One electron on the bare nuclei of CHF₂NO₂ (SMILES O=[N+]([O-])C(F)F)

The 7 nuclei of CHF₂NO₂ are fixed by this idealized Z-matrix, in bohr and degrees:
O1
N2 O1 2.35
O3 N2 2.35 O1 125
C4 N2 2.85 O1 117 O3 180
F5 C4 2.55 N2 106 O1 −120
F6 C4 2.55 N2 106 O1 120
H7 C4 2.05 N2 111 O1 0
One nonrelativistic electron in ℝ³ has H = −½Δ − Σ Zᵢ/rᵢ in atomic units. We enclose the deepest levels of this ion, CHF₂NO₂⁴⁷⁺.

Bounds are rounded outwards (lower ones down, upper ones up). Percentages come from the printed numbers.

Near a nucleus Z, the other 6 attract by Φ + U₁ + U₂ + …, where the multipole Uₗ has the angular mean square (Mₗrˡ)²/(2l+1), so M₁ is the field. Its 1s level should be near e = −Z²/2 − Φ. Distances are shown rounded, but all sums use them unrounded.
O1: Φ = 7/2.35 + 8/4.17 + 6/4.44 + 2×9/6.07 + 1/4.66 ≈ 9.428, so e ≈ −41.428. The fields, 1.3 from N2, 0.46 from O3, 0.30 from C4, 0.24 from F5 and 2 more, combine to M₁ = 2.36; M₂ = 0.694 and M₃ = 0.245.
N2: Φ = 2×8/2.35 + 6/2.85 + 2×9/4.32 + 1/4.06 ≈ 13.330, so e ≈ −37.830. The fields, 1.4 from O1, 1.4 from O3, 0.74 from C4, 0.48 from F5 and 2 more, combine to M₁ = 0.342; M₂ = 0.831 and M₃ = 0.508.
O3: Φ = 8/4.17 + 7/2.35 + 6/4.46 + 2×9/5.19 + 1/6.16 ≈ 9.874, so e ≈ −41.874. The fields, 1.3 from N2, 0.46 from O1, 0.33 from F5, 0.33 from F6 and 2 more, combine to M₁ = 2.37; M₂ = 0.659 and M₃ = 0.235.
C4: Φ = 8/4.44 + 7/2.85 + 8/4.46 + 2×9/2.55 + 1/2.05 ≈ 13.596, so e ≈ −31.596. The fields, 1.4 from F5, 1.4 from F6, 0.86 from N2, 0.41 from O1 and 2 more, combine to M₁ = 1.32; M₂ = 0.364 and M₃ = 0.463.
F5 and F6: Φ = 8/6.07 + 7/4.32 + 8/5.19 + 6/2.55 + 9/4.25 + 1/3.79 ≈ 9.218, so e ≈ −49.718. The fields at F5, 0.92 from C4, 0.50 from F6, 0.38 from N2, 0.30 from O3 and 2 more, combine to M₁ = 2.07; M₂ = 0.495 and M₃ = 0.146.

Cutting space into disjoint balls and their exterior, with Neumann conditions, lowers every level. For a nucleus alone in a ball of radius d, the slopes of hydrogen's regular s and p solutions at Zd give floors, in units of Z²: F (d = 1.1) has its first two levels above −0.501×81 and −0.142×81; O (d = 0.7) has its first two levels above −0.503×64 and −0.181×64; N (d = 0.8) has its first two levels above −0.503×49 and −0.181×49; C (d = 0.8) has its first two levels above −0.509×36 and −0.193×36; H (d = 0.5) has no level under −3.056. In N2's ball the others attract by at most Σ Z/(distance − 0.8) ≈ 2×8/1.55 + 6/2.05 + 2×9/3.52 + 1/3.26, which rounds up to 18.7. The exterior's potential is harmonic, so it is lowest on some ball's surface. For each ball, here are that attraction, the floors under its first two levels, and the floor under the potential on its surface.
ball | others | first | second | surface
O1 | 11.8 | −44.0 | −23.4 | −23.3
N2 | 18.7 | −43.4 | −27.6 | −27.5
O3 | 12.4 | −44.6 | −24.0 | −23.9
C4 | 18.9 | −37.3 | −25.9 | −26.4
F5, F6 | 13.2 | −53.8 | −24.8 | −21.4
H7 | 14.7 | −17.8 | – | −16.7
So at most 6 levels lie under ρ = −27.6, set by N2's second level, and the ground energy is at least −53.8, against −1152 for the united atom.

With that count, Temple's lower bound lies about σ²/(−27.6 − e) under the energy of a trial function with variance σ². A plain 1s has σ² ≈ M₁²/Z² + 9M₂²/2Z⁴ + 45M₃²/Z⁶. The factor 1 + Σ Uₗ(1/(lZ²) + r/((l+1)Z)), over l ≤ L, cancels those multipoles and gains about 9M₁²/4Z⁴ + 15M₂²/2Z⁶ + 525M₃²/8Z⁸.
O1: σ² ≈ 2.36²/64 + 0.694²/910 + 0.245²/5825 ≈ 0.088, and with every remainder bounded it is at most 0.088, costing 0.088/13.8 = 0.0064. Polarizing gains 0.0031 + 1.4×10⁻⁵ + 2.3×10⁻⁷, and leaves σ² ≤ 0.00087, 9.2×10⁻⁵, 7.6×10⁻⁵ for L = 1, 2, 3.
N2: σ² ≈ 0.342²/49 + 0.831²/534 + 0.508²/2614 ≈ 0.0038, and with every remainder bounded it is at most 0.0039, costing 0.0039/10.2 = 0.00038. Polarizing gains 0.00011 + 4.4×10⁻⁵ + 2.9×10⁻⁶, and leaves σ² ≤ 0.0015, 0.00012, 5.7×10⁻⁶ for L = 1, 2, 3.
O3: σ² ≈ 2.37²/64 + 0.659²/910 + 0.235²/5825 ≈ 0.088, and with every remainder bounded it is at most 0.089, costing 0.089/14.3 = 0.0062. Polarizing gains 0.0031 + 1.2×10⁻⁵ + 2.2×10⁻⁷, and leaves σ² ≤ 0.00080, 9.1×10⁻⁵, 7.6×10⁻⁵ for L = 1, 2, 3.
C4: σ² ≈ 1.32²/36 + 0.364²/288 + 0.463²/1037 ≈ 0.049, and with every remainder bounded it is at most 0.050, costing 0.050/4.00 = 0.013. Polarizing gains 0.0030 + 2.1×10⁻⁵ + 8.4×10⁻⁶, and leaves σ² ≤ 0.00064, 0.00037, 0.00012 for L = 1, 2, 3.
F5 and F6: σ² ≈ 2.07²/81 + 0.495²/1458 + 0.146²/11810 ≈ 0.053, and with every remainder bounded it is at most 0.054, costing 0.054/22.1 = 0.0024. Polarizing gains 0.0015 + 3.5×10⁻⁶ + 3.2×10⁻⁸, and leaves σ² ≤ 0.00026, 2.0×10⁻⁵, 1.7×10⁻⁵ for L = 1, 2, 3.

Lehmann's method treats the 6 functions together: if (H−λ)(H−ρ) is negative on the span of m of them, m levels lie between λ and ρ. Terms between sites are bounded by Cauchy–Schwarz. This and Ritz's upper bounds take 0.6 s of interval arithmetic. The table has each level's enclosure without polarization, its widths before rounding as L grows, and the best enclosure.
level | near | L=0 | widths at L=1, 2, 3 | best | width/Φ
1 | F5/F6 | [−49.7206, −49.7181] | 1×10⁻⁵, 8×10⁻⁷, 6×10⁻⁷ | [−49.7196311, −49.7196304] | 8×10⁻⁶%
2 | F5/F6 | [−49.7206, −49.7181] | 1×10⁻⁵, 8×10⁻⁷, 6×10⁻⁷ | [−49.7196311, −49.7196304] | 8×10⁻⁶%
3 | O3 | [−41.8803, −41.8740] | 6×10⁻⁵, 6×10⁻⁶, 5×10⁻⁶ | [−41.877189, −41.877184] | 5×10⁻⁵%
4 | O1 | [−41.4343, −41.4279] | 6×10⁻⁵, 6×10⁻⁶, 5×10⁻⁶ | [−41.431014, −41.431008] | 6×10⁻⁵%
5 | N2 | [−37.83038, −37.82999] | 0.0001, 1×10⁻⁵, 6×10⁻⁷ | [−37.8301538, −37.8301530] | 6×10⁻⁶%
6 | C4 | [−31.609, −31.595] | 0.0002, 9×10⁻⁵, 3×10⁻⁵ | [−31.59890, −31.59887] | 0.0002%

F5 and F6, 4.25 apart, have an element of H − e of at most 9×10⁻¹⁰ between their functions. Levels 1 and 2 aren't resolved, and differ by at most 7.0×10⁻⁷. The O levels spread over at least 0.446, from O3 up to O1. To more digits O3's e is in [−41.8740751, −41.8740750], so level 3 lies between 0.00310 and 0.00312 below it. The balls' −53.8 was 8.2% too low.